Building a superpotential for a sum of two powers, one function at a time

In the continuum in three dimensions, H = −∇² + V(r) (ħ = 1, mass ½), with V(r) = r^(3/2) − 15/√r. Bound the lowest level E with ℓ = 0 and with ℓ = 1 by factorizing H. Errors are relative to the kinetic energy.

Bounds are rounded outwards (lower ones down, upper ones up). Errors come from the printed numbers, unless stated otherwise.

For ℓ = 0 and any φ(r), let A = d/dr − 1/r + φ. On reduced radial functions H = A†A + L, where L = V + φ′ + 2φ/r − φ², so E ≥ inf L (Barta), as A†A ≥ 0. If the solution of Au = 0 has a finite norm and energy, it gives the upper bound ⟨L⟩. Maximizing inf L is a convex problem. Of 34 candidate terms, each step adds the one that does best and can be rounded and proved in interval arithmetic, with near ties going to the shorter formula. A few of the others, picked by rank, are compared with it, using unrounded and uncertified optima. The tables give each step's bounds, L at a few radii, and the time to round and prove the lower bound. Errors are measured from the middle of the node count's interval.

1. Alone, √(1 + r) leaves an error of 13%. Using a constant instead would make it 2.0 times as large, and using 1/(2 + r) instead would make it 3.3 times as large. With φ = 1.96√(1 + r), L = −15/√r − 3.8416 − 3.8416r + r^(3/2) + 3.92√(1 + r)/r + 0.98/√(1 + r) ≥ −16.49, tightest at r ≈ 0.33. Here u = r exp(−98(1 + r)^(3/2)/75).
2. Adding r/√(0.25 + r²) removes 83% of the error. That gain would be 93% as large with r e^(−r), 5.0% with √(2 + r) and under 1% with 1/r. With φ = 1.43√(1 + r) + 0.94r/√(0.25 + r²), L = −15/√r − 2.0449 − 2.0449r + r^(3/2) + 2.86√(1 + r)/r − 2.6884r√(1 + r)/√(0.25 + r²) + 0.715/√(1 + r) + 2.82/√(0.25 + r²) − 0.8836r²/(0.25 + r²) − 0.94r²/(0.25 + r²)^(3/2) ≥ −15.83, tightest at r ≈ 0.22 and 0.76. Here u = r exp(−143(1 + r)^(3/2)/150 − 0.94√(0.25 + r²)).
3. Adding e^(−5r) removes 41% of the error. That gain would be 45% as large with r/(1 + r²), 3.5% with √r and under 1% with 1/r. With φ = 1.75√(1 + r) + 0.42r/√(0.25 + r²) − 0.57e^(−5r), φ′ = 0.875/√(1 + r) + 0.84/(1 + 4r²)^(3/2) + 2.85e^(−5r) and L ≥ −15.777, tightest at r ≈ 0.19 and 0.59.
4. Adding r/(1 + r²) removes 41% of the error. That gain would be 42% as large with r e^(−r). With φ = 2.4√(1 + r) − 1.5r/√(0.25 + r²) − 1.47e^(−5r) + 1.546r/(1 + r²), φ′ = 1.2/√(1 + r) − 3/(1 + 4r²)^(3/2) + 7.35e^(−5r) − 1.546(1 + r)(r − 1)/(1 + r²)² and L ≥ −15.745, tightest at r ≈ 0.15, 0.30 and 0.68.
5. Adding r e^(−r²) removes 44% of the error. That gain would be 61% as large with r e^(−0.5r). With φ = 2.33√(1 + r) − 1.31r/√(0.25 + r²) − 1.37e^(−5r) + 1.69r/(1 + r²) − 0.2716r e^(−r²), φ′ = 1.165/√(1 + r) − 2.62/(1 + 4r²)^(3/2) + 6.85e^(−5r) − 1.69(1 + r)(r − 1)/(1 + r²)² + 0.2716(2r² − 1)e^(−r²) and L ≥ −15.725, tightest at r ≈ 0.20 and 0.82.

A validated node count gives −15.699346 < E < −15.699345, with a kinetic energy near 5.88.
step | lower | error | upper | error | L(0.08) | L(0.28) | L(0.54) | L(0.89) | L(2) | time
1 | −16.49 | 13% | −15.668 | 0.53% | −5.29 | −16.41 | −16.13 | −15.55 | −15.34 | 20 ms
2 | −15.83 | 2.2% | −15.6947 | 0.079% | −12.32 | −15.80 | −15.80 | −15.82 | −15.43 | 70 ms
3 | −15.777 | 1.3% | −15.6980 | 0.023% | −14.135 | −15.741 | −15.774 | −15.725 | −15.646 | 0.1 s
4 | −15.745 | 0.78% | −15.69858 | 0.013% | −15.378 | −15.741 | −15.738 | −15.712 | −15.016 | 0.2 s
5 | −15.725 | 0.44% | −15.69901 | 0.0057% | −15.192 | −15.724 | −15.716 | −15.724 | −15.650 | 0.2 s

Refitting without one term multiplies the final unrounded error by 9.3 (√(1 + r)), 2.3 (r/√(0.25 + r²)), 4.2 (e^(−5r)), 3.0 (r/(1 + r²)) and 1.8 (r e^(−r²)). At step 5 the dual optimum (uncertified), the lowest-energy distribution that these terms can't rule out, puts probabilities 0.232, 0.192, 0.549, 0.009 and 0.018 at r ≈ 0.198, 0.255, 0.840, 1.44 and 6.58. Its ⟨r⟩ ≈ 0.687 and ⟨V⟩ ≈ −21.9 compare with the true 0.582 and −21.6.

For ℓ = 1, L = V + φ′ + 4φ/r − φ².

1. Alone, √(0.5 + r) leaves an error of 1.4%. Using a constant instead would make it 13 times as large, and using 1/(5 + r) instead would make it 18 times as large. With φ = 1.74√(0.5 + r), L = −15/√r − 1.5138 − 3.0276r + r^(3/2) + 6.96√(0.5 + r)/r + 0.87/√(0.5 + r) ≥ −9.311, tightest at r ≈ 0.87. Here u = r² exp(−1.16(0.5 + r)^(3/2)).
2. Adding r e^(−5r) removes 82% of the error. That gain would be 65% as large with r e^(−4r²). With φ = 1.732√(0.5 + r) − 1.8r e^(−5r), L = −15/√r − 1.499912 − 2.999824r + r^(3/2) + 6.928√(0.5 + r)/r + 0.866/√(0.5 + r) + 6.2352r√(0.5 + r)e^(−5r) − 9e^(−5r) + 9r e^(−5r) − 3.24r²e^(−10r) ≥ −9.258, tightest at r ≈ 1.2. Here u = r² exp(−433(0.5 + r)^(3/2)/375 − 0.072e^(−5r) − 0.36r e^(−5r)).
3. Adding r e^(−4r²) removes 42% of the error. That gain would be 29% as large with 1/(0.2 + r). With φ = 1.732√(0.5 + r) − 2.4r e^(−5r) + 0.1r e^(−4r²), φ′ = 0.866/√(0.5 + r) + (12r − 2.4)e^(−5r) + 0.1(1 − 8r²)e^(−4r²) and L ≥ −9.2532, tightest at r ≈ 0.42, 0.88 and 1.6.

A validated node count gives −9.246537 < E < −9.246536, with a kinetic energy near 4.71.
step | lower | error | upper | error | L(0.3) | L(0.67) | L(1.1) | L(1.5) | L(2) | time
1 | −9.311 | 1.4% | −9.2438 | 0.058% | −7.920 | −9.279 | −9.301 | −9.288 | −9.295 | 20 ms
2 | −9.258 | 0.24% | −9.24633 | 0.0044% | −9.045 | −9.249 | −9.258 | −9.256 | −9.252 | 60 ms
3 | −9.2532 | 0.14% | −9.24642 | 0.0025% | −9.1605 | −9.2493 | −9.2521 | −9.2530 | −9.2512 | 70 ms

At step 3 the dual optimum (uncertified), the lowest-energy distribution that these terms can't rule out, puts probabilities 0.104, 0.523 and 0.373 at r ≈ 0.418, 0.860 and 1.65. Its ⟨r⟩ ≈ 1.11 and ⟨V⟩ ≈ −14.0 compare with the true 1.10 and −14.0.

These factorizations alone put the excitation energy between 6.445 and 6.479.